The lowest band of a two-dimensional electron in a stepped magnetic field

H = −∂²/∂x² + (−i∂/∂y − A(x))² + V(x) acts in the continuum plane. The field B = A′ is 1 for x < 0, 0 for 0 < x < 0.5 and 1 for x > 0.5, and A(0) = 0. V is −0.5 for 0 < x < 0.5, and otherwise 0. Enclose E, the bottom of the spectrum.

Bounds are rounded outwards (lower ones down, upper ones up), and the least values of G and the parabolas' minima are rounded down. Gaps come from the printed numbers.

Here A = x, 0 and x − 0.5 in turn. For ψ = e^(iky)f(x), the potential for f is (A − k)² + V, with lowest level E(k). The commutator of the two velocities gives H ≥ B + V ≥ −0.5. Keeping some kinetic energy, H ≥ −0.36∂²/∂x² + 0.8B + V, a potential with steps 0.8, −0.5 and 0.8 whose spectrum starts above 0.572.

From above, take f = 4 − x² on −2 < x < 2, and 0 elsewhere.
x | ∫f² | ∫f′² | ∫Af² | ∫A²f²
−2 to 0 | 256/15 | 32/3 | −32/3 | 1024/105
0 to 0.5 | 3683/480 | 1/6 | 0 | 0
0.5 to 2 | 1503/160 | 21/2 | 2619/640 | 12069/4480
The best k is ⟨A⟩ ≈ −0.1926, with energy 0.6250 + 0.3646 − 0.0371 − 0.1124 (the last from V), so E ≤ 0.841.

At k = 0, for any continuous F, expanding ∫(f′ + Ff)² ≥ 0 bounds E(k) by the least of G = F′ − F² + A² + V.
x | F | G | least
below −1 | −0.24 + 0.9x | 0.8424 + 0.432x + 0.19x² | 0.596
−1 to −0.75 | −0.26 + 0.88x | 0.8124 + 0.4576x + 0.2256x² | 0.580
−0.75 to −0.5 | −0.26 + 0.88x | 0.8124 + 0.4576x + 0.2256x² | 0.596
−0.5 to −0.25 | −0.28 + 0.84x | 0.7616 + 0.4704x + 0.2944x² | 0.600
−0.25 to 0 | −0.3 + 0.76x | 0.67 + 0.456x + 0.4224x² | 0.582
0 to 0.25 | −0.3 + 1.16x | 0.57 + 0.696x − 1.3456x² | 0.570
0.25 to 0.5 | −0.3 + 1.16x | 0.57 + 0.696x − 1.3456x² | 0.581
0.5 to 0.75 | −0.08 + 0.72x | 0.9636 − 0.8848x + 0.4816x² | 0.570
0.75 to 1 | −0.11 + 0.76x | 0.9979 − 0.8328x + 0.4224x² | 0.587
1 to 1.25 | −0.11 + 0.76x | 0.9979 − 0.8328x + 0.4224x² | 0.587
1.25 to 1.5 | −0.06 + 0.72x | 0.9664 − 0.9136x + 0.4816x² | 0.576
above 1.5 | −0.33 + 0.9x | 1.0411 − 0.406x + 0.19x² | 0.859
So E(0) ≥ 0.570, against an uncertified estimate of 0.633. That is weaker than the commutator bound.

Outside −2.5 ≤ k ≤ 2.5, |A − k| ≥ 2.5 for 0 ≤ x ≤ 0.5. Any zero of A − k then has 2.5 magnetic lengths of uniform field on each side. Cut out with Neumann ends, that oscillator starts above 0.98|B|, and the potential is higher everywhere else, so E(k) ≥ 0.98. In between, E(k) − k² is a minimum of functions linear in k, so it's concave and lies above its chords. Fine step potentials bound E(k) at each node:
k | E(k) ≥ | parabola below E back to the last node (rounded) | its minimum
−2.5 | 0.999 | – | –
−1.8 | 0.990 | k² + 4.28714k + 5.46686 | 0.871 at −2.14
−1.2 | 0.925 | k² + 2.8917k + 2.9550 | 0.864 at −1.45
−0.5 | 0.714 | k² + 1.3986k + 1.1633 | 0.674 at −0.70
−0.2 | 0.646 | k² + 0.4733k + 0.7007 | 0.644 at −0.24
−0.06 | 0.634 | k² + 0.1743k + 0.6409 | 0.633 at −0.09
0 | 0.632 | k² + 0.0267k + 0.6320 | 0.631 at −0.013
0.06 | 0.634 | k² − 0.0267k + 0.6320 | 0.631 at 0.013
0.2 | 0.646 | k² − 0.1743k + 0.6409 | 0.633 at 0.09
0.5 | 0.714 | k² − 0.4733k + 0.7007 | 0.644 at 0.24
1.2 | 0.925 | k² − 1.3986k + 1.1633 | 0.674 at 0.70
1.8 | 0.990 | k² − 2.8917k + 2.9550 | 0.864 at 1.45
2.5 | 0.999 | k² − 4.28714k + 5.46686 | 0.871 at 2.14
The weakest stretch, −0.06 to 0, gives E ≥ 0.631.

Finite elements at k = 0 give E ≤ 0.632808. Adding nodes where the bound is weakest, with each E(k) bounded to five places:
nodes | weakest k | lower | gap/max abs(B) | seconds
2 | 0.00 | −5.3 | 5.9 | 0.8
4 | 1.18 | −0.8 | 1.4 | 1
7 | −1.82 | 0.539 | 0.094 | 2
11 | −0.06 | 0.6285 | 0.0043 | 3
15 | −0.01 | 0.632717 | 9.1e-5 | 4
With 15 nodes, the parabolas stay above the unrounded upper bound outside [−0.02, 0.02], so any minimizing k lies there.

At k = 0, ⟨x⟩ ≈ 0.25, ⟨(A − k)²⟩ ≈ 0.306 and E″ ≈ 0.72, and the regions hold 0.36474, 0.27052 and 0.36474 of the state (uncertified). The band dips at least 0.367 below the bulk Landau level 1.